Raising a lower bound with dressed operators: 6 electrons in 5 orbitals of aminocarbene with the three bonds at N each 8° out of plane

Aminocarbene (CH₃N, SMILES [CH]N), with the three bonds at N each 8° out of plane. Bond lengths in Å: C–N 1.30; N–H4 1.03. We keep 6 electrons in 5 localized RHF/def2-SVP orbitals, and freeze the other 10. Filled in the mean field: 1 = σ(N–H4), 2 = π(C–N), 3 = sp(C). Empty: 4 = π*(C–N), 5 = σ*(N–H4).

Let a_p and b_p remove an up and a down electron from orbital p, and E_pq = a_p†a_q + b_p†b_q. Then H = Σ h_pq E_pq + ½ Σ (pq|rs) (E_pq E_rs − δ_qr E_ps) is defined by these rounded integrals, with h_pq = h_qp and (pq|rs) = (qp|rs) = (rs|pq). Any others are set to zero. That can drop small repulsion integrals, apart from their mean field, which we add to h. With that and the rounding, this H is only a model of the active space. Energies are in millihartree.
h11 = −3094, h22 = −2719, h33 = −2178, h44 = −2183, h55 = −2039, h12 = −37, h13 = 88, h14 = −24, h15 = −359, h23 = 11, h24 = 166, h25 = −17, h34 = 14, h35 = 28, h45 = 5
(11|11) = 770, (11|22) = 509, (11|33) = 253, (11|44) = 354, (11|55) = 676, (22|22) = 578, (22|33) = 334, (22|44) = 441, (22|55) = 472, (33|33) = 623, (33|44) = 502, (33|55) = 249, (44|44) = 559, (44|55) = 336, (55|55) = 659
(12|12) = 37, (13|13) = 3, (14|14) = 14, (15|15) = 166, (23|23) = 10, (24|24) = 100, (25|25) = 20, (34|34) = 60, (35|35) = 9, (45|45) = 8
(11|12) = 14, (11|13) = 2, (11|14) = 22, (11|15) = 58, (11|23) = 2, (11|24) = −117, (11|25) = 10, (11|34) = −4, (11|35) = −35, (11|45) = 3, (22|12) = 11, (22|13) = −13, (22|14) = 2, (22|15) = 122, (22|24) = −96, (22|25) = 7, (22|34) = −4, (22|35) = −9, (33|12) = −9, (33|13) = −8, (33|14) = −7, (33|15) = 39, (33|23) = −3, (33|24) = 83, (33|25) = −4, (33|35) = 45, (33|45) = 2, (44|12) = −8, (44|13) = −11, (44|14) = −4, (44|15) = 72, (44|23) = −3, (44|24) = 51, (44|25) = −2, (44|34) = −3, (44|35) = 22, (44|45) = 3, (55|12) = 12, (55|13) = 4, (55|14) = 17, (55|15) = 19, (55|23) = 2, (55|24) = −104, (55|25) = 8, (55|34) = −3, (55|35) = −35
(12|13) = 2, (12|14) = −19, (12|15) = 3, (12|23) = −2, (12|24) = −11, (12|25) = 22, (12|34) = 3, (12|45) = −14, (13|15) = −14, (13|34) = −2, (14|15) = 2, (14|24) = −5, (14|25) = −12, (14|34) = −4, (14|35) = −3, (14|45) = 9, (15|24) = −45, (15|25) = 4, (15|35) = 7, (15|45) = 6, (23|24) = −2, (23|25) = −2, (23|34) = 22, (23|45) = 3, (24|25) = −6, (24|34) = −3, (24|35) = 17, (25|34) = 3, (25|45) = −11, (34|45) = 3

E₀ is the lowest energy of this finite-basis H for 6 electrons with total spin 0. ⟨H⟩ is linear in the moments γ_pq = ⟨E_pq⟩ and Γ(pq|rs) = ⟨E_pq E_rs⟩ − δ_qr γ_ps, the spin-free one- and two-electron reduced density matrices (RDMs). As H is real, we can take the state to be real, with γ_pq = γ_qp and Γ(pq|rs) = Γ(rs|pq) = Γ(qp|sr). Minimizing ⟨H⟩ over all values of the moments that meet a chosen set of necessary conditions is a semidefinite program, and gives a lower bound (the variational 2-RDM method, or bootstrap).

Our operators are the excitations E_pq, the triplet excitations M_pq = √6 b_p†a_q, the singlet pairs S_pq = b_q a_p + b_p a_q, the triplet pairs T_pq = √6 a_q a_p, the hole pairs S† and T†, and c_p = √2 a_p and c†. The square roots only clear fractions. Averaging a state over all directions of its spin leaves γ and Γ unchanged, so we always do so, for trial states too. Then γ and Γ determine the averages of our operators' products, through ⟨a_p†a_q⟩ = γ_pq/2, ⟨a_p†b_r†b_s a_q⟩ = [2Γ(pq|rs) + Γ(ps|rq)]/6 and ⟨a_p†a_r†a_s a_q⟩ = [Γ(pq|rs) − Γ(ps|rq)]/6, and the same with a and b exchanged.

The N-representability conditions that we impose are:
- Sum rules, two for the number of electrons and one for the total spin: Σ γ_pp = 6, Σ_r Γ(pq|rr) = 5γ_pq and Σ_r Γ(pr|rq) = −γ_pq.
- The square O†O has ⟨O†O⟩ ≥ 0 for every real combination O of the operators in a chosen basis, so that their moment matrix ⟨A†B⟩ is positive semidefinite. It has a block for each type of operator, and the constant 1 counts as type E. Complete blocks give the P (S, T), Q (S†, T†) and G (E, M) conditions.

For a cubic operator O, the three-body terms cancel in the anticommutator {O†, O} = O†O + OO†, which we take as its square. So ⟨{O†, O}⟩ ≥ 0 is one more condition on the same moments (Erdahl). Cubic operators in the basis get blocks of their own, with entries ⟨{A†, B}⟩. The blocks Ec and Ma hold the products E_pq c_r (spin 1/2) and M_pq a_r (spin 3/2), and if complete they give the T2 condition. Sc and Ta hold S_pq c_r (spin 1/2) and T_pq a_r (spin 3/2), and give T1. Not all are independent, as S_pq c_r + S_qr c_p + S_rp c_q = 0.

This H is small enough to diagonalize, so we do that first. To make a trial state, we take the main kets of the exact lowest state, and optimize and round their amplitudes. This trial state, which we don't normalize, gives an upper bound. In its kets, pq creates the singlet pair a_p†b_q† + a_q†b_p†, and pp creates a_p†b_p†.
ψ = 1000|11 22 33⟩ − 101|11 22 44⟩ − 99|11 33 44⟩ − 87|22 33 55⟩ + 30|11 24 33⟩ − 19|11 24 35⟩ + 15|15 24 33⟩ − 12|12 33 45⟩ − 11|11 33 55⟩ − 10|11 22 35⟩ + 9|13 22 55⟩ + 9|22 44 55⟩ + 9|33 44 55⟩ + 6|11 33 45⟩ − 6|12 33 44⟩ − 6|22 33 44⟩ − 5|11 25 34⟩ − 5|15 33 44⟩ − 4|11 22 55⟩ + 4|15 22 44⟩ − 3|11 23 44⟩ + 3|11 35 44⟩ + 3|14 22 35⟩ + 2|11 44 55⟩ + 2|13 24 55⟩ + |12 33 55⟩
Its energy is U ≈ −9762.973, and its correlation energy, counted from its first ket, is 36. The orbitals hold 1.98, 1.98, 1.98, 0.04 and 0.02 electrons. By the gap we mean U minus the lower bound, and by a gain or loss a rise or fall of the lower bound. We also use E₀ to judge our progress and decide when to stop.

We start with every linear and quadratic operator in the basis. The bound is then −9765.207.

The solver's cost grows with the size of the moment matrix, so here we add dressed operators: fixed combinations of up to 7 terms, each of which takes only one row. To find candidates, we take the matrix that each cubic block would have if it were complete, as 1 − θ times its value at the minimizer plus θ times its value in ψ. We search it for small submatrices with a negative eigenvalue, and round the lowest eigenvectors of the most promising. There are three ways to use each: imposing only its own square, adding it to the basis as one operator, so that it can mix with the others in its block, and adding each of its terms separately. Each way includes the one before. At each step we try each candidate as one operator, and keep the one that gains most. Afterwards we compare the three ways for the winner and a random sample of the others. Choices are made before rounding, and ties or very near ties are broken arbitrarily. Gains, losses and computed bounds follow from the rounded gaps, so a very small gain or loss shows as zero. Moments, matrix entries, weights and other diagnostics are each rounded from unrounded values, so they can disagree in the last digits, or show as zero when small. Numbers are computed in floating point unless they are called proved. Proved bounds are rounded outwards, and the windows between them come from the printed numbers, as do percentages. By the minimizer we mean the optimal moments, taken near their analytic centre if they aren't unique.

The dual solution is a certificate: it writes ⟨H⟩ as the bound plus nonnegative terms, such as weighted squares. A term's slack is its value in ψ, so the slacks add up to the gap and show where the bound, or ψ, falls short. In a tight certificate, an operator's square can therefore have a large weight only if the operator nearly annihilates ψ. A certificate's split into squares isn't unique, so squares that we quote in different places can come from different splits. If a square averages to −v at the minimizer, forcing it up to zero should raise the bound by about kv²/2, where k is its stiffness. A new operator often gains more than that, since it allows other squares too. One extra solve gives the stiffness of every square: 1/k = gᵀ(∇²Φ)⁻¹g, where g is the gradient of that average with respect to the independent moments, and Φ = −μ Σ log det is the interior-point solver's barrier, summed over the blocks and scalar inequalities, at the central path's point with μ = gap/200.

Step 1. The gap is 2.234. We try 13 candidates, and show 4.
Slack in each block or other part of the certificate, leaving out any that rounds to zero: E 1.25, M 0.28, S 0.12, S† 0.21, T† 0.37.
Terms with most slack, taking at most one from each block: the square of E24 + 0.91 E44 + 0.87 E33 − 3.07 + … with weight 159 has 0.6; the square of T15† + 0.38 T24† + 0.06 T13† + 0.05 T25† + … with weight 115 has 0.26; the square of M24 − 0.74 M55 + 0.59 M22 − 0.32 M44 + … with weight 17 has 0.12.
The minimizer has Γ(44|55) = 0.031 (0.004 in ψ). For A = E41c5, B = E52c5 and C = E55c2,
⟨{A†, A}⟩ = 2γ44 + Γ(11|55) + 2Γ(14|41) − Γ(44|55) = −0.004
⟨{A†, B}⟩ = 2Γ(14|52) = 0.005, ⟨{B†, B}⟩ = 2γ55 + Γ(22|55) + 2Γ(25|52) − Γ(55|55) = 0.015
⟨{A†, C}⟩ = −Γ(14|52) = −0.003, ⟨{B†, C}⟩ = −γ55 − Γ(55|55) = −0.041, ⟨{C†, C}⟩ = 2γ55 + 2Γ(55|55) = 0.08
So O = A − B − 0.4C has ⟨{O†, O}⟩ = −0.017, against 0.0057 in ψ.
θ | O | ⟨{O†, O}⟩ | in ψ | k | kv²/2 | gain from its square | as one operator | as separate terms
0 | E41c5 − E52c5 − 0.4 E55c2 | −0.017 | 0.0057 | 2300 | 0.33 | 0.215 | 0.215 | 0.324
0.7 | E41c5 − E52c5 − 0.5 E44c2 + 0.46 E11c2 − 0.45 E33c2 + 0.1 E24c4 − 0.02 E15c4 | −0.034 | 0.0070 | 1000 | 0.58 | 0.382 | 0.382 | 0.499
0 | M23a4 + 0.3 M11a5 + 0.3 M21a4 − 0.3 M22a5 + 0.1 M42a3 − 0.03 M51a3 | −0.020 | 0.0083 | 1600 | 0.32 | 0.278 | 0.278 | 0.524
0.7 | S44c3 + 0.2 S24c3 + 0.2 S24c5 + 0.1 S22c3 − 0.1 S55c3 | −0.024 | 0.0014 | 1900 | 0.55 | 0.423 | 0.423 | 0.458
We keep S44c3 + 0.2 S24c3 + 0.2 S24c5 + 0.1 S22c3 − 0.1 S55c3. To see why S44c3 and S22c3 go together, note that S44c3|11 33 44⟩ = S22c3|11 22 33⟩. These kets have amplitudes −99 and 1000 in ψ, so they cancel in S44c3 + 0.099 S22c3. Its square averages to 0.0028 in ψ, against 0.079 for S44c3 alone.

Step 2. The gap is 1.811. We try 12 candidates, and show 6.
The off-diagonal moments that lower the minimizer's energy most, relative to ψ, are Γ(11|24) = 0.113 (0.105 in ψ; coefficient −234 in ⟨H⟩, counting every term with this moment), Γ(15|15) = −0.179 (−0.172 in ψ; coefficient 166 in ⟨H⟩), Γ(22|24) = 0.064 (0.059 in ψ; coefficient −192 in ⟨H⟩) and Γ(15|22) = −0.002 (0.001 in ψ; coefficient 244 in ⟨H⟩).
The minimizer has Γ(44|55) = 0.020 (0.004 in ψ) and Γ(55|55) = 0.0179 (0.0156 in ψ). For A = M22a4 and B = M54a5,
⟨{A†, A}⟩ = 3γ22 − 3Γ(22|22) − Γ(22|44) − 2Γ(24|42) = 0.002
⟨{A†, B}⟩ = Γ(22|55) + 2Γ(25|52) = −0.0081, ⟨{B†, B}⟩ = 3γ55 − Γ(44|55) − 2Γ(45|54) − 3Γ(55|55) = 0.002
So O = A + B has ⟨{O†, O}⟩ = −0.012, against 0.0023 in ψ.
θ | O | ⟨{O†, O}⟩ | in ψ | k | kv²/2 | gain from its square | as one operator | as separate terms
0.7 | E25c1 − 0.1 E21c5 − 0.1 E45c1 − 0.01 E42c1 − 0.01 E43c1 + 0.01 E52c1 | −0.0046 | 0.00049 | 18000 | 0.19 | 0.165 | 0.165 | 0.174
0.7 | E25c1 − 0.01 E43c1 + 0.01 E52c1 | −0.0037 | 0.00056 | 23000 | 0.16 | 0.138 | 0.138 | 0.145
0 | M54a5 + 0.7 M22a4 − 0.5 M41a5 + 0.2 M32a5 − 0.1 M53a4 | −0.015 | 0.0043 | 880 | 0.10 | 0.073 | 0.073 | 0.127
0 | M22a4 + M54a5 | −0.012 | 0.0023 | 1400 | 0.10 | 0.081 | 0.081 | 0.099
0.7 | S25c1 − 0.1 S34c1 + 0.01 S23c1 | −0.0068 | 0.00066 | 7800 | 0.18 | 0.156 | 0.164 | 0.169
0 | S12c5 + S15c2 | −0.0054 | 0.0013 | 7900 | 0.12 | 0.106 | 0.117 | 0.118
We keep E25c1 − 0.1 E21c5 − 0.1 E45c1 − 0.01 E42c1 − 0.01 E43c1 + 0.01 E52c1. Note that E25c1|11 33 55⟩ = E52c1|11 22 33⟩. These kets have amplitudes −11 and 1000 in ψ, so they cancel in E25c1 + 0.011 E52c1. Its square averages to 0.00086 in ψ, against 0.0013 for E25c1 alone.

Step 3. The gap is 1.646. We try 16 candidates, and show 5.
Slack by part: E 0.87, M 0.13, S 0.05, S† 0.24, T† 0.29, Ec 0.03, Sc 0.04.
Terms with most slack: the square of E45 − 0.79 E21 + 0.36 E12 + 0.29 E32 + … with weight 39 has 0.45; the square of T15† + 0.44 T24† + 0.1 T25† + 0.08 T34† + … with weight 85 has 0.22.
The minimizer has Γ(44|55) = 0.020 (0.004 in ψ) and Γ(14|54) = −0.0022 (−0.0001 in ψ; coefficient 18 in ⟨H⟩). For A = M41a5, B = M11a4, C = M54a5 and D = M12a5,
⟨{A†, A}⟩ = 3γ44 − 2Γ(11|44) + Γ(11|55) − Γ(14|41) − Γ(15|51) − 2Γ(44|55) − Γ(45|54) = 0.0022
⟨{A†, B}⟩ = −3Γ(14|54) = 0.0067, ⟨{B†, B}⟩ = 3γ11 − 3Γ(11|11) − Γ(11|44) − 2Γ(14|41) = 0.011
⟨{A†, C}⟩ = −3Γ(14|54) = 0.0067, ⟨{B†, C}⟩ = Γ(11|55) + 2Γ(15|51) = 0.004, ⟨{C†, C}⟩ = 3γ55 − Γ(44|55) − 2Γ(45|54) − 3Γ(55|55) = 0.006
⟨{A†, D}⟩ = −3Γ(12|14) = −0.001, ⟨{B†, D}⟩ = Γ(12|45) − Γ(15|42) = 0.032, ⟨{C†, D}⟩ = −Γ(12|45) − 2Γ(15|42) = 0.013, ⟨{D†, D}⟩ = 3γ11 − 2Γ(11|22) − 2Γ(11|55) − Γ(12|21) − Γ(15|51) + Γ(22|55) − Γ(25|52) = 0.11
So O = A − 0.7B − 0.6C + 0.3D has ⟨{O†, O}⟩ = −0.013, against 0.0055 in ψ.
θ | O | ⟨{O†, O}⟩ | in ψ | k | kv²/2 | gain from its square | as one operator | as separate terms
0.7 | E14c1 − 0.9 E25c1 + 0.5 E11c4 − 0.5 E41c5 − 0.1 E15c2 + 0.01 E43c1 | −0.011 | 0.0016 | 2400 | 0.15 | 0.092 | 0.172 | 0.182
0 | M41a5 − 0.7 M11a4 − 0.6 M54a5 + 0.3 M12a5 | −0.013 | 0.0055 | 300 | 0.025 | 0.018 | 0.018 | 0.019
0.7 | M11a4 − 0.9 M41a5 + 0.6 M54a5 + 0.4 M13a4 − 0.3 M12a5 + 0.3 M31a4 − 0.03 M41a3 | −0.025 | 0.0035 | 210 | 0.066 | 0.047 | 0.047 | 0.082
0 | M41a5 − 0.9 M11a4 − 0.6 M54a5 − 0.4 M13a4 + 0.3 M12a5 | −0.020 | 0.0056 | 230 | 0.046 | 0.032 | 0.032 | 0.046
0.7 | S44c2 − 0.7 S14c5 + 0.6 S15c4 + 0.5 S15c2 + 0.5 S35c4 + 0.11 S33c2 − 0.02 S55c4 | −0.018 | 0.0030 | 430 | 0.070 | 0.060 | 0.071 | 0.084
We keep E14c1 − 0.9 E25c1 + 0.5 E11c4 − 0.5 E41c5 − 0.1 E15c2 + 0.01 E43c1. Note that (E14c1)†|11 22 33⟩ = −0.5 (E11c4)†|11 22 33⟩. So this ket of ψ is annihilated by the adjoint of E14c1 + 0.5 E11c4. Its square averages to 0.002 in ψ, against 2.0 for E14c1 alone.

Step 4. The gap is 1.474. We try 13 candidates, and show 6.
The minimizer has γ55 = 0.0217 (0.0192 in ψ) and Γ(13|51) = 0.029 (0.022 in ψ; coefficient −28 in ⟨H⟩). For A = S55c1, B = S25c1, C = S13c5 and D = S22c1,
⟨{A†, A}⟩ = 8 − 4γ11 − 8γ55 + 4Γ(11|55) + 4Γ(55|55) = 0.0013
⟨{A†, B}⟩ = −4γ25 + 2Γ(11|25) + 4Γ(25|55) = −0.0015, ⟨{B†, B}⟩ = 4 − 2γ11 − 2γ22 − 2γ55 + Γ(11|22) + Γ(11|55) + 2Γ(22|55) + 2Γ(25|52) = 0.000
⟨{A†, C}⟩ = 2γ35 − 2Γ(11|35) − 2Γ(13|51) − 2Γ(35|55) = −0.0041, ⟨{B†, C}⟩ = γ23 − Γ(11|23) − Γ(12|31) − Γ(23|55) − Γ(25|53) = −0.0006, ⟨{C†, C}⟩ = 4 − 2γ11 − 2γ33 − 2γ55 + 2Γ(11|33) + Γ(11|55) + 2Γ(13|31) + Γ(33|55) = 0.006
⟨{A†, D}⟩ = 4Γ(25|25) = −0.11, ⟨{B†, D}⟩ = −4γ25 + 2Γ(11|25) + 4Γ(22|25) = 0.00, ⟨{C†, D}⟩ = −2Γ(23|25) = 0.00, ⟨{D†, D}⟩ = 8 − 4γ11 − 8γ22 + 4Γ(11|22) + 4Γ(22|22) = 7.82
So O = A + 0.6B + 0.5C + 0.01D has ⟨{O†, O}⟩ = −0.0049, against 0.0024 in ψ.
θ | O | ⟨{O†, O}⟩ | in ψ | k | kv²/2 | gain from its square | as one operator | as separate terms
0 | M11a4 − 0.8 M22a4 + 0.5 M13a4 − 0.3 M12a5 + 0.2 M31a4 | −0.015 | 0.0038 | 1100 | 0.12 | 0.116 | 0.116 | 0.136
0.7 | M11a4 − M22a4 − 0.4 M12a5 + 0.4 M13a4 − 0.4 M21a5 + 0.2 M31a4 | −0.021 | 0.0026 | 1200 | 0.26 | 0.214 | 0.214 | 0.254
0 | M11a4 + 0.4 M13a4 − 0.2 M12a5 | −0.0046 | 0.0029 | 4100 | 0.043 | 0.035 | 0.035 | 0.039
0 | M31a5 + 0.4 M51a5 | −0.0035 | 0.0023 | 4100 | 0.025 | 0.024 | 0.024 | 0.028
0 | S55c1 + 0.6 S25c1 + 0.5 S13c5 + 0.01 S22c1 | −0.0049 | 0.0024 | 1300 | 0.016 | 0.013 | 0.016 | 0.035
0.7 | S45c1 − 0.4 S25c1 − 0.2 S55c2 + 0.1 S34c1 + 0.02 S23c1 | −0.0050 | 0.0010 | 3700 | 0.046 | 0.031 | 0.035 | 0.077
We keep M11a4 − M22a4 − 0.4 M12a5 + 0.4 M13a4 − 0.4 M21a5 + 0.2 M31a4. Since M31a4 puts an electron into the nearly full sp(C), and its adjoint puts an electron into the nearly full σ(N–H4), both nearly annihilate ψ, and its square averages to only 0.11 there.

Step 5. The gap is 1.260. We try 13 candidates, and show 5.
The minimizer has γ55 = 0.0220 (0.0192 in ψ) and Γ(13|51) = 0.029 (0.022 in ψ; coefficient −28 in ⟨H⟩). For A = S55c1 and B = S13c5,
⟨{A†, A}⟩ = 8 − 4γ11 − 8γ55 + 4Γ(11|55) + 4Γ(55|55) = 0.0005
⟨{A†, B}⟩ = 2γ35 − 2Γ(11|35) − 2Γ(13|51) − 2Γ(35|55) = −0.0053, ⟨{B†, B}⟩ = 4 − 2γ11 − 2γ33 − 2γ55 + 2Γ(11|33) + Γ(11|55) + 2Γ(13|31) + Γ(33|55) = 0.005
So O = A + 0.6B has ⟨{O†, O}⟩ = −0.0041, against 0.0035 in ψ.
θ | O | ⟨{O†, O}⟩ | in ψ | k | kv²/2 | gain from its square | as one operator | as separate terms
0 | E33c4 − 0.64 E22c4 − 0.36 E11c4 − 0.3 E15c2 − 0.2 E43c3 + 0.14 E42c2 − 0.05 E51c2 | −0.0061 | 0.010 | 930 | 0.017 | 0.014 | 0.015 | 0.037
0.7 | M41a5 + 0.6 M42a4 − 0.5 M31a2 − 0.3 M21a3 + 0.2 M21a5 + 0.1 M42a5 + 0.1 M51a4 | −0.010 | 0.0014 | 1900 | 0.10 | 0.064 | 0.075 | 0.134
0.7 | S55c1 + 0.3 S13c5 + 0.04 S55c2 − 0.01 S11c3 + 0.01 S22c1 | −0.0049 | 0.00074 | 5400 | 0.065 | 0.051 | 0.051 | 0.074
0 | S55c1 + 0.6 S13c5 | −0.0041 | 0.0035 | 2100 | 0.018 | 0.013 | 0.017 | 0.022
0 | S55c1 + 0.6 S13c5 + 0.2 S45c1 | −0.0049 | 0.0032 | 1900 | 0.023 | 0.018 | 0.020 | 0.029
We keep M41a5 + 0.6 M42a4 − 0.5 M31a2 − 0.3 M21a3 + 0.2 M21a5 + 0.1 M42a5 + 0.1 M51a4. Since M42a5 takes an electron from the nearly empty σ*(N–H4), and its adjoint puts an electron into the nearly full π(C–N), both nearly annihilate ψ, and its square averages to only 0.10 there.

Step 6. The gap is 1.185. We try 13 candidates, and show 5.
Slack by part: E 0.62, M 0.13, S 0.04, S† 0.14, T† 0.11, Ec 0.05, Ma 0.07, Sc 0.03.
The minimizer has γ55 = 0.0221 (0.0192 in ψ) and Γ(13|51) = 0.028 (0.022 in ψ; coefficient −28 in ⟨H⟩). For A = S55c1 and B = S13c5,
⟨{A†, A}⟩ = 8 − 4γ11 − 8γ55 + 4Γ(11|55) + 4Γ(55|55) = 0.0009
⟨{A†, B}⟩ = 2γ35 − 2Γ(11|35) − 2Γ(13|51) − 2Γ(35|55) = −0.0062, ⟨{B†, B}⟩ = 4 − 2γ11 − 2γ33 − 2γ55 + 2Γ(11|33) + Γ(11|55) + 2Γ(13|31) + Γ(33|55) = 0.006
So O = A + 0.7B has ⟨{O†, O}⟩ = −0.0048, against 0.0040 in ψ.
θ | O | ⟨{O†, O}⟩ | in ψ | k | kv²/2 | gain from its square | as one operator | as separate terms
0.7 | M31a5 + 0.6 M51a5 − 0.4 M53a5 − 0.3 M21a2 + 0.2 M44a5 − 0.1 M23a5 − 0.01 M41a2 | −0.011 | 0.0014 | 1200 | 0.073 | 0.064 | 0.074 | 0.148
0.7 | M31a5 + 0.5 M51a5 − 0.4 M53a5 + 0.3 M44a5 | −0.0080 | 0.0015 | 1800 | 0.058 | 0.052 | 0.058 | 0.077
0 | S33c4 − 0.9 S22c4 − 0.9 S45c3 + 0.4 S25c4 + 0.3 S12c4 + 0.2 S44c2 + 0.04 S12c3 | −0.017 | 0.016 | 160 | 0.023 | 0.020 | 0.024 | 0.070
0.7 | S25c1 + 0.1 S25c3 − 0.1 S34c1 + 0.01 S23c1 | −0.0026 | 0.00030 | 7400 | 0.025 | 0.026 | 0.030 | 0.038
0 | S55c1 + 0.7 S13c5 | −0.0048 | 0.0040 | 1900 | 0.022 | 0.023 | 0.024 | 0.026
We keep M31a5 + 0.6 M51a5 − 0.4 M53a5 − 0.3 M21a2 + 0.2 M44a5 − 0.1 M23a5 − 0.01 M41a2. Note that M21a2|11 24 33⟩ = −M41a2|11 22 33⟩. These kets have amplitudes 30 and 1000 in ψ, so they cancel in M21a2 + 0.03 M41a2. Its square averages to 0.0059 in ψ, against 0.011 for M21a2 alone.

Step 7. The gap is 1.111. We try 13 candidates, and show 6.
Terms with most slack: the square of E24 + 0.74 E44 + 0.7 E33 − 2.58 + … with weight 171 has 0.31; the square of S22† + 0.46 S33† − 0.46 S24† + 0.15 S34† + … with weight 73 has 0.07.
The minimizer has Γ(33|35) = −0.028 (−0.022 in ψ; coefficient 90 in ⟨H⟩) and Γ(35|53) = −0.012 (−0.016 in ψ; coefficient 9 in ⟨H⟩). For A = M31a5, B = M21a5, C = M31a3 and D = M23a5,
⟨{A†, A}⟩ = 3γ33 − 2Γ(11|33) + Γ(11|55) − Γ(13|31) − Γ(15|51) − 2Γ(33|55) − Γ(35|53) = 0.0002
⟨{A†, B}⟩ = 3γ23 − 2Γ(11|23) − Γ(12|31) − 2Γ(23|55) − Γ(25|53) = −0.0021, ⟨{B†, B}⟩ = 3γ22 − 2Γ(11|22) + Γ(11|55) − Γ(12|21) − Γ(15|51) − 2Γ(22|55) − Γ(25|52) = 0.006
⟨{A†, C}⟩ = Γ(11|35) − Γ(13|51) − 3Γ(33|35) = 0.0039, ⟨{B†, C}⟩ = −2Γ(23|35) − Γ(25|33) = −0.001, ⟨{C†, C}⟩ = 3γ33 − Γ(11|33) − 2Γ(13|31) − 3Γ(33|33) = 0.013
⟨{A†, D}⟩ = −3Γ(13|23) = 0.0072, ⟨{B†, D}⟩ = −Γ(12|23) − 2Γ(13|22) + Γ(13|55) − Γ(15|53) = 0.004, ⟨{C†, D}⟩ = Γ(13|25) + 2Γ(15|23) = 0, ⟨{D†, D}⟩ = 3γ22 − 2Γ(22|33) − 2Γ(22|55) − Γ(23|32) − Γ(25|52) + Γ(33|55) − Γ(35|53) = 0.06
So O = A + 0.3B − 0.2C − 0.1D has ⟨{O†, O}⟩ = −0.0025, against 0.0014 in ψ.
θ | O | ⟨{O†, O}⟩ | in ψ | k | kv²/2 | gain from its square | as one operator | as separate terms
0 | E25c1 − 0.7 E45c1 + 0.3 E21c1 − 0.2 E34c1 − 0.1 E45c4 − 0.04 E43c1 + 0.01 E52c1 | −0.0014 | 0.0042 | 2800 | 0.003 | 0.003 | 0.021 | 0.056
0 | M41a5 + 0.9 M41a4 + 0.7 M44a5 − 0.7 M51a5 − 0.6 M31a3 − 0.5 M42a5 + 0.4 M21a2 | −0.022 | 0.0079 | 170 | 0.041 | 0.034 | 0.043 | 0.093
0.7 | M33a5 − 0.3 M53a5 − 0.2 M11a5 − 0.2 M33a4 − 0.1 M22a3 + 0.01 M51a3 | −0.0029 | 0.00074 | 1200 | 0.005 | 0.006 | 0.016 | 0.051
0 | M31a5 + 0.3 M21a5 − 0.2 M31a3 − 0.1 M23a5 | −0.0025 | 0.0014 | 3900 | 0.012 | 0.014 | 0.016 | 0.032
0 | M41a5 + 0.8 M44a5 + 0.7 M41a4 − 0.4 M42a5 | −0.0072 | 0.0085 | 420 | 0.011 | 0.011 | 0.041 | 0.060
0.7 | S44c3 + 0.4 S24c3 + 0.4 S34c5 − 0.2 S45c2 + 0.09 S22c3 − 0.06 S55c3 | −0.0057 | 0.0011 | 2600 | 0.042 | 0.040 | 0.053 | 0.071
We keep S44c3 + 0.4 S24c3 + 0.4 S34c5 − 0.2 S45c2 + 0.09 S22c3 − 0.06 S55c3.

Step 8. The gap is 1.058. We try 14 candidates, and show 6.
The minimizer has γ55 = 0.0217 (0.0192 in ψ). For A = S55c1 and B = S22c1,
⟨{A†, A}⟩ = 8 − 4γ11 − 8γ55 + 4Γ(11|55) + 4Γ(55|55) = −0.0004
⟨{A†, B}⟩ = 4Γ(25|25) = −0.09, ⟨{B†, B}⟩ = 8 − 4γ11 − 8γ22 + 4Γ(11|22) + 4Γ(22|22) = 7.82
So O = A + 0.01B has ⟨{O†, O}⟩ = −0.0014, against 0.0014 in ψ.
θ | O | ⟨{O†, O}⟩ | in ψ | k | kv²/2 | gain from its square | as one operator | as separate terms
0 | E25c1 + 0.2 E31c5 − 0.2 E34c1 − 0.08 E45c4 + 0.07 E32c1 − 0.03 E43c1 + 0.01 E52c1 | −0.00088 | 0.0022 | 12000 | 0.005 | 0.006 | 0.045 | 0.061
0 | E25c1 − 0.14 E34c1 − 0.1 E45c4 − 0.03 E43c1 + 0.01 E52c1 | −0.00056 | 0.0016 | 14000 | 0.002 | 0.003 | 0.043 | 0.055
0.7 | M23a5 − M31a5 + M32a5 − 0.3 M31a4 − 0.1 M13a5 + 0.03 M34a5 + 0.02 M51a2 | −0.018 | 0.0022 | 300 | 0.049 | 0.045 | 0.045 | 0.132
0 | S44c2 + 0.8 S45c2 + 0.6 S55c1 − 0.4 S44c1 + 0.3 S15c4 + 0.1 S33c2 − 0.04 S33c1 | −0.012 | 0.0065 | 310 | 0.022 | 0.018 | 0.027 | 0.074
0.7 | S55c1 − 0.07 S44c1 + 0.04 S55c2 − 0.01 S11c3 | −0.0026 | 0.00038 | 5700 | 0.019 | 0.019 | 0.023 | 0.025
0 | S55c1 + 0.01 S22c1 | −0.0014 | 0.0014 | 6700 | 0.007 | 0.007 | 0.015 | 0.021
We keep E25c1 + 0.2 E31c5 − 0.2 E34c1 − 0.08 E45c4 + 0.07 E32c1 − 0.03 E43c1 + 0.01 E52c1.

Step 9. The gap is 1.013. We try 12 candidates, and show 6.
The minimizer has Γ(33|35) = −0.026 (−0.022 in ψ; coefficient 90 in ⟨H⟩). For A = M31a5 and B = M31a3,
⟨{A†, A}⟩ = 3γ33 − 2Γ(11|33) + Γ(11|55) − Γ(13|31) − Γ(15|51) − 2Γ(33|55) − Γ(35|53) = −0.0003
⟨{A†, B}⟩ = Γ(11|35) − Γ(13|51) − 3Γ(33|35) = 0.0041, ⟨{B†, B}⟩ = 3γ33 − Γ(11|33) − 2Γ(13|31) − 3Γ(33|33) = 0.012
So O = A − 0.3B has ⟨{O†, O}⟩ = −0.0017, against 0.0017 in ψ.
θ | O | ⟨{O†, O}⟩ | in ψ | k | kv²/2 | gain from its square | as one operator | as separate terms
0.7 | M31a5 − 0.9 M23a5 − 0.9 M32a5 + 0.3 M31a4 + 0.1 M13a5 − 0.03 M34a5 − 0.01 M51a2 | −0.015 | 0.0021 | 370 | 0.042 | 0.040 | 0.041 | 0.126
0.7 | M31a5 − M32a5 − 0.9 M23a5 + 0.3 M31a4 − 0.03 M34a5 − 0.02 M51a2 | −0.015 | 0.0033 | 320 | 0.036 | 0.033 | 0.038 | 0.096
0 | M31a5 − 0.3 M31a3 | −0.0017 | 0.0017 | 4500 | 0.007 | 0.007 | 0.032 | 0.035
0 | S44c2 + 0.9 S45c2 − 0.6 S45c1 − 0.5 S25c4 − 0.4 S44c1 + 0.1 S33c2 − 0.04 S33c1 | −0.012 | 0.0075 | 140 | 0.010 | 0.009 | 0.016 | 0.042
0.7 | S55c1 + 0.4 S25c1 − 0.3 S45c1 + 0.1 S55c2 − 0.05 S44c1 − 0.01 S11c3 + 0.01 S22c1 | −0.0048 | 0.00049 | 3200 | 0.037 | 0.028 | 0.039 | 0.063
0.7 | S55c1 + 0.4 S25c1 − 0.04 S44c1 − 0.01 S11c3 + 0.01 S22c1 | −0.0034 | 0.00062 | 3000 | 0.017 | 0.015 | 0.020 | 0.028
We keep M31a5 − 0.9 M23a5 − 0.9 M32a5 + 0.3 M31a4 + 0.1 M13a5 − 0.03 M34a5 − 0.01 M51a2.

Step 10. The gap is 0.972. We try 13 candidates, and show 4.
The minimizer has γ55 = 0.0210 (0.0192 in ψ). For A = S55c1, B = S11c3 and C = S22c1,
⟨{A†, A}⟩ = 8 − 4γ11 − 8γ55 + 4Γ(11|55) + 4Γ(55|55) = 0.0006
⟨{A†, B}⟩ = −4Γ(15|35) = 0.09, ⟨{B†, B}⟩ = 8 − 8γ11 − 4γ33 + 4Γ(11|11) + 4Γ(11|33) = 7.84
⟨{A†, C}⟩ = 4Γ(25|25) = −0.10, ⟨{B†, C}⟩ = −4Γ(12|32) = 0.00, ⟨{C†, C}⟩ = 8 − 4γ11 − 8γ22 + 4Γ(11|22) + 4Γ(22|22) = 7.82
So O = A − 0.01B + 0.01C has ⟨{O†, O}⟩ = −0.0016, against 0.00076 in ψ.
θ | O | ⟨{O†, O}⟩ | in ψ | k | kv²/2 | gain from its square | as one operator | as separate terms
0 | E41c5 + 0.1 E31c1 + 0.1 E42c5 + 0.01 E41c3 | −0.0010 | 0.0026 | 7300 | 0.004 | 0.003 | 0.008 | 0.020
0.7 | M11a5 − M41a5 − 0.3 M44a5 + 0.1 M21a4 + 0.1 M31a2 − 0.1 M51a4 − 0.01 M51a3 | −0.0092 | 0.0017 | 520 | 0.022 | 0.019 | 0.024 | 0.082
0 | S55c1 + 0.3 S13c5 − 0.1 S24c1 + 0.1 S55c2 + 0.02 S22c1 − 0.01 S11c3 | −0.0029 | 0.0016 | 5900 | 0.025 | 0.023 | 0.036 | 0.046
0 | S55c1 − 0.01 S11c3 + 0.01 S22c1 | −0.0016 | 0.00076 | 6900 | 0.009 | 0.009 | 0.013 | 0.020
We keep S55c1 + 0.3 S13c5 − 0.1 S24c1 + 0.1 S55c2 + 0.02 S22c1 − 0.01 S11c3. Note that S55c1|11 33 55⟩ = S22c1|11 22 33⟩. These kets have amplitudes −11 and 1000 in ψ, so they cancel in S55c1 + 0.011 S22c1. Its square averages to 0.0014 in ψ, against 0.0023 for S55c1 alone.

Step 11. The gap is 0.936. We try 12 candidates, and show 4.
The minimizer has Γ(11|24) = 0.112 (0.105 in ψ; coefficient −234 in ⟨H⟩) and γ55 = 0.0208 (0.0192 in ψ). For A = S25c1, B = S45c1, C = S11c5 and D = S55c2,
⟨{A†, A}⟩ = 4 − 2γ11 − 2γ22 − 2γ55 + Γ(11|22) + Γ(11|55) + 2Γ(22|55) + 2Γ(25|52) = 0
⟨{A†, B}⟩ = −2γ24 + Γ(11|24) + 2Γ(24|55) + 2Γ(25|54) = 0.0037, ⟨{B†, B}⟩ = 4 − 2γ11 − 2γ44 − 2γ55 + Γ(11|44) + Γ(11|55) + 2Γ(44|55) + 2Γ(45|54) = 0.0118
⟨{A†, C}⟩ = 2γ12 − 2Γ(11|12) − 2Γ(12|55) − 2Γ(15|52) = −0.0006, ⟨{B†, C}⟩ = 2γ14 − 2Γ(11|14) − 2Γ(14|55) − 2Γ(15|54) = 0.0034, ⟨{C†, C}⟩ = 8 − 8γ11 − 4γ55 + 4Γ(11|11) + 4Γ(11|55) = 0.007
⟨{A†, D}⟩ = 2γ15 + 2Γ(12|25) − 2Γ(15|55) = 0.0002, ⟨{B†, D}⟩ = 2Γ(12|45) = 0.033, ⟨{C†, D}⟩ = −4Γ(12|15) = 0.001, ⟨{D†, D}⟩ = 8 − 4γ22 − 8γ55 + 4Γ(22|55) + 4Γ(55|55) = 0.135
So O = A − 0.7B + 0.3C + 0.2D has ⟨{O†, O}⟩ = −0.0042, against 0.0030 in ψ.
θ | O | ⟨{O†, O}⟩ | in ψ | k | kv²/2 | gain from its square | as one operator | as separate terms
0 | M41a5 − 0.7 M11a5 + 0.7 M44a5 + 0.1 M21a3 + 0.1 M31a5 − 0.1 M42a5 | −0.0084 | 0.0043 | 420 | 0.015 | 0.013 | 0.024 | 0.056
0 | S25c1 − 0.7 S45c1 + 0.4 S11c5 + 0.4 S14c5 − 0.3 S35c1 − 0.2 S34c1 + 0.2 S55c2 | −0.0081 | 0.0035 | 950 | 0.031 | 0.028 | 0.033 | 0.056
0.7 | S25c1 − 0.6 S45c1 − 0.2 S12c5 + 0.2 S13c5 + 0.1 S25c3 − 0.1 S34c1 + 0.1 S55c2 | −0.0048 | 0.00067 | 2000 | 0.023 | 0.021 | 0.028 | 0.059
0 | S25c1 − 0.7 S45c1 + 0.3 S11c5 + 0.2 S55c2 | −0.0042 | 0.0030 | 1700 | 0.015 | 0.013 | 0.018 | 0.036
We keep S25c1 − 0.7 S45c1 + 0.4 S11c5 + 0.4 S14c5 − 0.3 S35c1 − 0.2 S34c1 + 0.2 S55c2.

Step 12. The gap is 0.903. We try 13 candidates, and show 5.
The minimizer has γ25 = −0.007 (0.000 in ψ; coefficient −34 in ⟨H⟩). For A = S25c1, B = S55c1, C = S34c1 and D = S23c1,
⟨{A†, A}⟩ = 4 − 2γ11 − 2γ22 − 2γ55 + Γ(11|22) + Γ(11|55) + 2Γ(22|55) + 2Γ(25|52) = 0.0001
⟨{A†, B}⟩ = −4γ25 + 2Γ(11|25) + 4Γ(25|55) = 0.0009, ⟨{B†, B}⟩ = 8 − 4γ11 − 8γ55 + 4Γ(11|55) + 4Γ(55|55) = 0.0015
⟨{A†, C}⟩ = 2Γ(23|54) + 2Γ(24|53) = 0.0050, ⟨{B†, C}⟩ = 4Γ(35|45) = −0.0020, ⟨{C†, C}⟩ = 4 − 2γ11 − 2γ33 − 2γ44 + Γ(11|33) + Γ(11|44) + 2Γ(33|44) + 2Γ(34|43) = 0.045
⟨{A†, D}⟩ = −2γ35 + Γ(11|35) + 2Γ(22|35) + 2Γ(23|52) = −0.042, ⟨{B†, D}⟩ = 4Γ(25|35) = 0.00, ⟨{C†, D}⟩ = −2γ24 + Γ(11|24) + 2Γ(23|34) + 2Γ(24|33) = 0.11, ⟨{D†, D}⟩ = 4 − 2γ11 − 2γ22 − 2γ33 + Γ(11|22) + Γ(11|33) + 2Γ(22|33) + 2Γ(23|32) = 3.88
So O = A − 0.4B − 0.2C + 0.01D has ⟨{O†, O}⟩ = −0.0018, against 0.0017 in ψ.
θ | O | ⟨{O†, O}⟩ | in ψ | k | kv²/2 | gain from its square | as one operator | as separate terms
0 | E41c5 + 0.2 E31c1 + 0.1 E21c3 − 0.1 E23c5 + 0.1 E32c5 + 0.1 E42c5 + 0.01 E41c3 | −0.0022 | 0.0027 | 4700 | 0.011 | 0.007 | 0.012 | 0.027
0 | M31a5 − 0.8 M31a3 − 0.8 M41a5 − 0.7 M11a2 − 0.5 M11a3 − 0.2 M21a3 | −0.011 | 0.0037 | 450 | 0.027 | 0.025 | 0.042 | 0.101
0.7 | M11a5 − 0.3 M41a5 + 0.2 M23a5 + 0.2 M32a5 + 0.14 M21a4 + 0.01 M34a5 − 0.01 M51a3 | −0.0035 | 0.00082 | 4400 | 0.027 | 0.016 | 0.025 | 0.098
0 | S25c1 − 0.4 S55c1 − 0.2 S34c1 + 0.01 S23c1 | −0.0018 | 0.0017 | 3700 | 0.006 | 0.004 | 0.006 | 0.023
0.7 | S25c1 + 0.1 S25c3 + 0.1 S25c4 − 0.1 S34c1 + 0.01 S23c1 | −0.0013 | 0.00024 | 7700 | 0.007 | 0.005 | 0.009 | 0.019
We keep M31a5 − 0.8 M31a3 − 0.8 M41a5 − 0.7 M11a2 − 0.5 M11a3 − 0.2 M21a3.

Step 13. The gap is 0.861. We try 13 candidates, and show 5.
Slack by part: E 0.36, M 0.09, S 0.01, S† 0.12, T† 0.06, Ec 0.04, Ma 0.12, Sc 0.06.
θ | O | ⟨{O†, O}⟩ | in ψ | k | kv²/2 | gain from its square | as one operator | as separate terms
0 | M31a5 + 0.9 M41a4 + 0.6 M44a5 + 0.4 M41a5 − 0.4 M42a5 − 0.02 M41a2 | −0.014 | 0.0054 | 330 | 0.032 | 0.023 | 0.067 | 0.118
0 | M31a5 + 0.6 M41a4 + 0.6 M44a5 − 0.3 M42a5 | −0.0069 | 0.0045 | 710 | 0.017 | 0.014 | 0.060 | 0.084
0 | M11a4 + 0.9 M23a4 + 0.6 M32a4 − 0.6 M43a4 − 0.2 M12a5 | −0.0065 | 0.0056 | 430 | 0.009 | 0.006 | 0.013 | 0.048
0 | S44c3 − 0.8 S45c2 − 0.6 S23c4 + 0.2 S44c1 + 0.1 S22c3 + 0.02 S33c1 | −0.0060 | 0.0053 | 770 | 0.014 | 0.011 | 0.032 | 0.047
0.7 | S25c1 + 0.13 S25c4 − 0.1 S15c3 + 0.1 S25c3 − 0.1 S34c1 + 0.03 S24c1 + 0.01 S23c1 | −0.0013 | 0.00026 | 8100 | 0.007 | 0.007 | 0.011 | 0.023
We keep M31a5 + 0.9 M41a4 + 0.6 M44a5 + 0.4 M41a5 − 0.4 M42a5 − 0.02 M41a2.

Step 14. The gap is 0.794. We try 13 candidates, and show 5.
θ | O | ⟨{O†, O}⟩ | in ψ | k | kv²/2 | gain from its square | as one operator | as separate terms
0 | E41c5 + 0.2 E31c5 + 0.1 E21c3 + 0.1 E31c1 + 0.1 E41c4 + 0.01 E41c3 | −0.0022 | 0.0022 | 6100 | 0.015 | 0.010 | 0.015 | 0.027
0 | M11a5 + 0.6 M31a5 + 0.4 M21a4 − 0.3 M22a5 − 0.3 M41a4 + 0.2 M31a4 − 0.01 M51a3 | −0.0061 | 0.0061 | 1900 | 0.035 | 0.029 | 0.047 | 0.126
0.7 | M21a5 + M31a5 + 0.1 M31a4 + 0.05 M13a5 − 0.03 M41a3 − 0.012 M51a2 | −0.0043 | 0.0013 | 1500 | 0.014 | 0.013 | 0.032 | 0.100
0 | M11a5 + 0.6 M31a5 + 0.2 M21a4 + 0.2 M31a4 | −0.0019 | 0.0051 | 3200 | 0.006 | 0.006 | 0.041 | 0.073
0.7 | S25c1 − 0.1 S12c5 + 0.1 S13c5 + 0.1 S25c3 − 0.1 S34c1 + 0.01 S23c1 + 0.004 S44c5 | −0.0018 | 0.00023 | 7400 | 0.012 | 0.011 | 0.031 | 0.045
We keep M11a5 + 0.6 M31a5 + 0.4 M21a4 − 0.3 M22a5 − 0.3 M41a4 + 0.2 M31a4 − 0.01 M51a3.

Step 15. The gap is 0.747. We try 13 candidates, and show 6.
θ | O | ⟨{O†, O}⟩ | in ψ | k | kv²/2 | gain from its square | as one operator | as separate terms
0 | E41c5 + 0.2 E31c5 + 0.1 E21c3 + 0.1 E31c1 + 0.1 E42c5 + 0.05 E41c4 + 0.01 E41c3 | −0.0010 | 0.0022 | 6400 | 0.003 | 0.002 | 0.005 | 0.015
0 | M23a4 − 0.6 M22a3 − 0.4 M11a3 + 0.08 M42a3 − 0.01 M51a3 | −0.0028 | 0.0018 | 3100 | 0.012 | 0.012 | 0.021 | 0.055
0 | M11a4 + 0.7 M11a2 − 0.7 M22a4 − 0.6 M21a5 − 0.5 M12a5 | −0.0038 | 0.0047 | 640 | 0.005 | 0.003 | 0.025 | 0.049
0 | S44c3 + 0.6 S44c2 + 0.4 S24c3 + 0.2 S24c5 + 0.1 S22c3 + 0.07 S33c2 − 0.02 S12c3 | −0.0039 | 0.0029 | 1900 | 0.014 | 0.014 | 0.043 | 0.047
0.7 | S25c1 + 0.1 S25c3 − 0.09 S34c1 + 0.01 S23c1 + 0.004 S44c5 | −0.0011 | 0.00023 | 9300 | 0.006 | 0.005 | 0.020 | 0.027
0 | S25c1 + 0.5 S14c5 + 0.2 S11c5 − 0.05 S22c5 | −0.00077 | 0.0013 | 6700 | 0.002 | 0.002 | 0.015 | 0.022
We keep S44c3 + 0.6 S44c2 + 0.4 S24c3 + 0.2 S24c5 + 0.1 S22c3 + 0.07 S33c2 − 0.02 S12c3.

Step 16. The gap is 0.704. We try 12 candidates, and show 4.
θ | O | ⟨{O†, O}⟩ | in ψ | k | kv²/2 | gain from its square | as one operator | as separate terms
0.7 | M54a5 + 0.3 M52a5 − 0.2 M12a5 + 0.15 M32a5 − 0.04 M51a4 + 0.02 M52a3 + 0.01 M34a5 | −0.0021 | 0.00033 | 3200 | 0.007 | 0.007 | 0.027 | 0.047
0 | M31a5 − 0.9 M31a3 − 0.6 M11a3 + 0.6 M41a5 + 0.3 M44a5 | −0.0040 | 0.0022 | 740 | 0.006 | 0.005 | 0.020 | 0.039
0 | S44c2 + 0.6 S15c4 + 0.6 S35c4 + 0.3 S35c2 + 0.12 S33c2 | −0.0023 | 0.0052 | 700 | 0.002 | 0.001 | 0.003 | 0.011
0.7 | S14c5 + 0.4 S25c1 + 0.2 S34c5 − 0.07 S34c1 + 0.04 S55c3 + 0.017 S12c3 + 0.004 S22c1 | −0.00090 | 0.00028 | 6000 | 0.002 | 0.002 | 0.006 | 0.015
We keep M54a5 + 0.3 M52a5 − 0.2 M12a5 + 0.15 M32a5 − 0.04 M51a4 + 0.02 M52a3 + 0.01 M34a5.

With 16 dressed operators, the bound is −9763.650 and the gap is 0.677. We stop here to keep the program small. The operators' squares alone would leave a gap of 1.063, and their separate terms (70 operators) would leave 0.407.
For comparison, a greedy search with up to 16 plain operators, which also adds many operators at once and prunes them, picks these, with the gap after each: S25c1 → 1.821; M12a5, M21a5, M22a4, M31a2 and M41a5 → 1.471; M11a2 → 1.376; M33a4 → 1.327; M42a4 → 1.284; M51a4 → 1.242; M11a4 → 1.204; M13a4 and M31a4 → 1.075; M31a5 and M51a5 → 0.980; M42a5 → 0.925.

Completing every cubic block would leave a gap of 0.058.

The sum-of-squares certificate for the conditions that we chose, rounded to rational numbers and verified in exact arithmetic, proves E₀ ≥ −9763.651. These are some of its main squares:
weight | operator | slack
400 | E15 − 0.17 E24 + 0.09 E51 + 0.08 E22 + … | 0.09
161 | E24 + 0.48 E44 + 0.46 E33 − 1.69 + … | 0.14
112 | S11† + 0.16 S13† + 0.14 S12† + 0.13 S22† + … | 0.01
96 | S33† + 0.17 S22† − 0.16 S13† − 0.15 S12† + … | 0.02
70 | M15 − 0.22 M24 − 0.09 M51 + 0.08 M55 + … | 0.02
66 | S22† − 0.49 S24† + 0.22 S12† + 0.15 S15† + … | 0.03

With the trial state, we have proved −9763.651 ≤ E₀ ≤ −9762.972, a window of 0.679, or 1.9% of ψ's correlation energy. Our earlier diagonalization gave E₀ ≈ −9763.015, so the lower bound is off by 0.636 and the upper by 0.043.